Casimir bounds for a Heisenberg magnet in a field on an infinite decorated chain of four sites per cell

Site i has spin sᵢ and spin vector Sᵢ (ħ = 1). H is the sum of h over all shifts of the site numbers by multiples of 4. Enclose the ground-state energy per cell, e₀, for
  (a) h = 2S₁·S₃ + 2S₁·S₅ + S₂·S₄ + 2S₂·S₇ + 3S₃·S₄ − 7(S₁ᶻ + S₂ᶻ + S₃ᶻ + S₄ᶻ), with spin 1/2 on site 1; 3/2 on sites 2, 3 and 4
  (b) h = 2S₁·S₃ + S₁·S₅ + 2S₂·S₄ + S₂·S₇ + 2S₃·S₄ − 3(S₁ᶻ + S₂ᶻ + S₃ᶻ + S₄ᶻ), with all spins 1/2

Bounds are rounded outwards (lower ones down, upper ones up). Percentages come from the rounded numbers as printed.

(a) Giving each term its own lowest eigenvalue, e₀ ≥ −123/2. Larger blocks can do better, and the addition of angular momenta solves some of them. Translates of a term count as the same term.

If the spins of two groups of sites add up to p ≥ q, the scalar product of their spin vectors is at least −q(p + 1). Two groups of sites whose spins add up to p and q have, at total spin S, a scalar product of at least [S(S+1) − p(p+1) − q(q+1)]/2. When a block's field μ equals one of its allowed values of S, S(S+1)/2 − μS is least there. Allowing single bonds to take shares of the field, write h as the sum of the left sides in
  (1/6)(−S₂·S₄) ≥ −3/8
  3(−S₁ᶻ) ≥ −3/2
  2[S₅·S₁ − (S₁ + S₅)ᶻ] ≥ 2[(2 − 2·(3/4))/2 − 1] = −3/2
  2S₁·S₃ ≥ −2·(1/2)·(5/2) = −5/2
  (7/6)[S₂·S₄ − 3(S₂ + S₄)ᶻ] ≥ (7/6)[(12 − 2·(15/4))/2 − 9] = −63/8
  (1/2)[S₂·S₇ − (S₂ + S₇)ᶻ] ≥ (1/2)[(2 − 2·(15/4))/2 − 1] = −15/8
  (3/2)[S₂·S₇ − 2(S₂ + S₇)ᶻ] ≥ (3/2)[(6 − 2·(15/4))/2 − 4] = −57/8
  (5/2)[S₃·S₄ − (S₃ + S₄)ᶻ] ≥ (5/2)[(2 − 2·(15/4))/2 − 1] = −75/8
  (1/2)[S₃·S₄ − 2(S₃ + S₄)ᶻ] ≥ (1/2)[(6 − 2·(15/4))/2 − 4] = −19/8
The shared terms add up: −1/6 + 7/6 = 1 for S₂·S₄; −3 − 2·2 = −7 for S₁ᶻ; −(7/6)·3 − 1/2 − (3/2)·2 = −7 for S₂ᶻ; −(7/6)·3 − 5/2 − (1/2)·2 = −7 for S₄ᶻ; 1/2 + 3/2 = 2 for S₂·S₇; −1/2 − (3/2)·2 − 5/2 − (1/2)·2 = −7 for S₃ᶻ; 5/2 + 1/2 = 3 for S₃·S₄. So e₀ ≥ −69/2 = −34.5.

Allowing stars (a site with some of its neighbours), write h as the sum of the left sides in
  (46/25)[S₅·S₁ − (S₁ + S₅)ᶻ] ≥ (46/25)[(2 − 2·(3/4))/2 − 1] = −69/50
  S₂·S₄ − 2(S₂ + S₄)ᶻ ≥ (6 − 2·(15/4))/2 − 4 = −19/4
  (17/25)[S₃·S₄ − (S₃ + S₄)ᶻ] ≥ (17/25)[(2 − 2·(15/4))/2 − 1] = −51/20
  (2/25)S₅·(S₁ + S₇ + S₉) ≥ −(2/25)·(1/2)·(7/2) = −7/50
  (4/5)[S₇·(S₂ + S₅) − (5/2)(S₂ + S₅ + S₇)ᶻ] ≥ (4/5)[(35/4 − 15/4 − 6)/2 − 25/4] = −27/5
  (6/5)[S₇·(S₂ + S₈) − (5/2)(S₂ + S₇ + S₈)ᶻ] ≥ (6/5)[(35/4 − 15/4 − 12)/2 − 25/4] = −117/10
  (6/25)S₃·(S₁ + S₄) ≥ −(6/25)·(3/2)·3 = −27/25
  (22/25)[S₃·(S₁ + S₄) − (3/2)(S₁ + S₃ + S₄)ᶻ] ≥ (22/25)[(15/4 − 15/4 − 6)/2 − 9/4] = −231/50
Here 46/25 + (2/25)·2 = 2 for S₁·S₅; −(46/25)·2 − (4/5)·(5/2) − (22/25)·(3/2) = −7 for S₁ᶻ; −1·2 − (4/5)·(5/2) − (6/5)·(5/2) = −7 for S₂ᶻ; −1·2 − 17/25 − (6/5)·(5/2) − (22/25)·(3/2) = −7 for S₄ᶻ; 17/25 + 6/5 + 6/25 + 22/25 = 3 for S₃·S₄; −17/25 − (4/5)·(5/2) − (6/5)·(5/2) − (22/25)·(3/2) = −7 for S₃ᶻ; 2/25 + 4/5 + 6/25 + 22/25 = 2 for S₁·S₃; 4/5 + 6/5 = 2 for S₂·S₇. So e₀ ≥ −31.62.

For an upper bound, take the state, repeated every four sites, with
  S₇ and S₂ + S₅ + S₈ (spin 7/2) coupled to spin 2 up, with scalar product −27/4 and ⟨S₂ᶻ⟩ = ⟨S₈ᶻ⟩ = 9/7, ⟨S₅ᶻ⟩ = 3/7, ⟨S₇ᶻ⟩ = −1
In a group of sites at its largest spin p, Sᵢ acts as sᵢ/p times the group's spin, and an inner bond gives sᵢsⱼ. The moments follow from a rule: if spins p and q are coupled to total spin S with Sᶻ = S, the first has the mean z component [S(S+1) + p(p+1) − q(q+1)]/(2S + 2). A bond between separate factors of the state gives ⟨Sᵢᶻ⟩⟨Sⱼᶻ⟩. This gives ⟨h⟩ = 2·(−27/28) + 2·(3/7)·(3/7) + (9/7)·(9/7) + 2·(−81/28) + 3·(−81/28) − 7·2 = −5561/196 ≤ −28.3724.

Hence −31.62 ≤ e₀ ≤ −28.3724, a gap of 11% of the trial energy's depth below the spectrum's mean (at 0).

(b) Term by term, e₀ ≥ −12.

Allowing single bonds to take shares of the field, write h as the sum of the left sides in
  S₅·S₁ − (S₁ + S₅)ᶻ ≥ (2 − 2·(3/4))/2 − 1 = −3/4
  S₁·S₃ ≥ −(1/2)·(3/2) = −3/4
  S₁·S₃ − (S₁ + S₃)ᶻ ≥ −3/4
  2[S₂·S₄ − (S₂ + S₄)ᶻ] ≥ −3/2
  S₂·S₇ − (S₂ + S₇)ᶻ ≥ −3/4
  S₃·S₄ ≥ −3/4
  S₃·S₄ − (S₃ + S₄)ᶻ ≥ −3/4
Here −1·2 − 1 = −3 for S₁ᶻ; 1 + 1 = 2 for S₁·S₃, S₃·S₄; −1 − 1 − 1 = −3 for S₃ᶻ; −2 − 1 = −3 for S₂ᶻ, S₄ᶻ. So e₀ ≥ −6.

Allowing stars, write h as the sum of the left sides in
  S₅·S₁ − (S₁ + S₅)ᶻ ≥ −3/4
  S₁·S₃ − (S₁ + S₃)ᶻ ≥ −3/4
  2[S₂·S₄ − (S₂ + S₄)ᶻ] ≥ −3/2
  S₂·S₇ − (S₂ + S₇)ᶻ ≥ −3/4
  S₃·S₄ − (S₃ + S₄)ᶻ ≥ −3/4
  S₃·(S₁ + S₄) ≥ −(1/2)·2 = −1
Here −1·2 − 1 = −3 for S₁ᶻ; 1 + 1 = 2 for S₁·S₃, S₃·S₄; −1 − 1 − 1 = −3 for S₃ᶻ; −2 − 1 = −3 for S₂ᶻ, S₄ᶻ. So e₀ ≥ −11/2 = −5.5.

For an upper bound, take the state, repeated every four sites, with
  S₃ and S₁ + S₄ (spin 1) coupled to spin 1/2 up, with scalar product −1 and ⟨S₁ᶻ⟩ = ⟨S₄ᶻ⟩ = 1/3, ⟨S₃ᶻ⟩ = −1/6
  S₂ᶻ = 1/2
This gives ⟨h⟩ = 2·(−1/2) + (1/3)·(1/3) + 2·(1/2)·(1/3) + (1/2)·(−1/6) + 2·(−1/2) − 3 = −167/36 ≤ −4.6388.

Hence −5.5 ≤ e₀ ≤ −4.6388, a gap of 19% of the trial energy's depth below the spectrum's mean (at 0). A ring of 12 sites gives −4.837 (uncertified).